The first heavy-hole miniband of a Ge/SiGe superlattice with four layers in 14.5 nm

At zero in-plane momentum, a heavy hole's envelope u(z) has H = −(d/dz) p (d/dz) + V, with p = (38.1/m) meV nm² for a relative mass m. These model layers repeat without end:

layer | material | d (nm) | V (meV) | m
1 | Si0.3Ge0.7 | 1.5 | 210 | 0.22
2 | Ge | 7 | 0 | 0.2
3 | Si0.3Ge0.7 | 1 | 210 | 0.22
4 | Ge | 5 | 0 | 0.2

Enclose miniband 1 for all Bloch vectors, in meV.

All bounds are rounded outwards (lower ones down, upper ones up). Widths, gaps and percentages come from the printed bounds.

A free (Neumann) cut lets u jump, so it can only lower the levels. A hard (Dirichlet) one forces u = 0, and can only raise them. Neither leaves any dependence on the Bloch vector. Cutting all four interfaces leaves boxes with levels V + p(jπ/d)², from j = 0 if free and j = 1 if hard. Here p ≈ 173.2, 190.5, 173.2, 190.5 and pπ²/d² ≈ 760, 38.4, 1709, 75.2. Rounded outwards, the free levels start 0, 0 and the hard ones 39, 76.

Cutting through the middles of layers 1 and 3 leaves two wells.

between layers | lowest free levels ≥ | lowest hard levels ≤
1 and 3 | 17.4, 72.0 | 28.2, 112.5
3 and 1 | 26.9 | 49.3

Sorted, these put miniband 1 in [17.4, 28.2] and miniband 2 above 26.9, which doesn't separate them.

Each level is certified by a count. A layer's solution with end values u and w gives ⟨H − E⟩ = a(u² + w²) − 2buw, where q = √(|E − V|/p), a = pq cot qd and b = pq/sin qd (hyperbolic if E < V). Adding these forms gives an exact Schur complement, a cyclic matrix in which neighbouring interfaces couple by −b (the last by +b if u is antiperiodic). So the levels below E number Σ ⌊qd/π⌋, over layers with E > V, plus that matrix's negative pivots (Wittrick–Williams).

By Floquet theory the bottom of miniband 1 is the first periodic level. At E = 19.7, with p and q unrounded in the later columns:

layer | E − V | q | qd | a | b
1 | −190.3 | 1.0483 | 1.572 | 197.88 | 78.75
2 | 19.7 | 0.3216 | 2.251 | −49.56 | 78.80
3 | −190.3 | 1.0483 | 1.048 | 232.41 | 145.11
4 | 19.7 | 0.3216 | 1.608 | −2.27 | 61.30

From the interface before layer 1, the diagonal is 195.61, 148.32, 182.85, 230.14 and the corner entry −61.30. These rounded entries have pivots 196, 117, 130, 3.7, of the same signs as the exact ones, so the count is 0 + 0 = 0 and the bottom is above 19.7.

The top of miniband 1 is the first antiperiodic level. At E = 22:

layer | E − V | q | qd | a | b
1 | −188 | 1.0419 | 1.563 | 197.011 | 79.090
2 | 22 | 0.3398 | 2.379 | −67.736 | 93.697
3 | −188 | 1.0419 | 1.042 | 231.736 | 145.408
4 | 22 | 0.3398 | 1.699 | −8.356 | 65.275

From the interface before layer 1, the diagonal is 188.655, 129.275, 164.000, 223.380 and the corner entry 65.275. These rounded entries have pivots 189, 96.1, 72.7, −1.0, of the same signs as the exact ones, so the count is 0 + 1 = 1 and the top is below 22.

Bisecting on the same count gives the levels for each choice of cut:

cut at | bottom ≥ | top ≤ | excess over the last row's width | time
every interface | 0 | 39 | 1665% | –
every barrier | 17.4 | 28.2 | 389% | 71 ms
middle of layer 1 only | 19.29 | 22.93 | 65% | 28 ms on average
middle of layer 2 only | 19.4 | 34.7 | 592% | –
middle of layer 3 only | 18.60 | 25.18 | 198% | –
middle of layer 4 only | 19.59 | 22.22 | 19% | –
no cut | 19.78 | 21.99 | – | 22 ms

The free cut in layer 3 loses about 1.2 at the bottom. Adding γu² just after it and subtracting γu² just before it changes nothing in the uncut crystal, but makes the bound 19.41 at γ = −22, 19.78 at γ = −44 and 12.99 at γ = −89 meV nm. These γ are chosen from the uncut crystal's edge state, as about half, once and twice its p(du/dz)/u ≈ −44.4 there.

With no cut, the bottom is also at most 19.79 and the top at least 21.98, so the width lies in [2.19, 2.21]. Miniband 2 starts in [35.05, 35.06], so the gap above lies in [13.06, 13.08].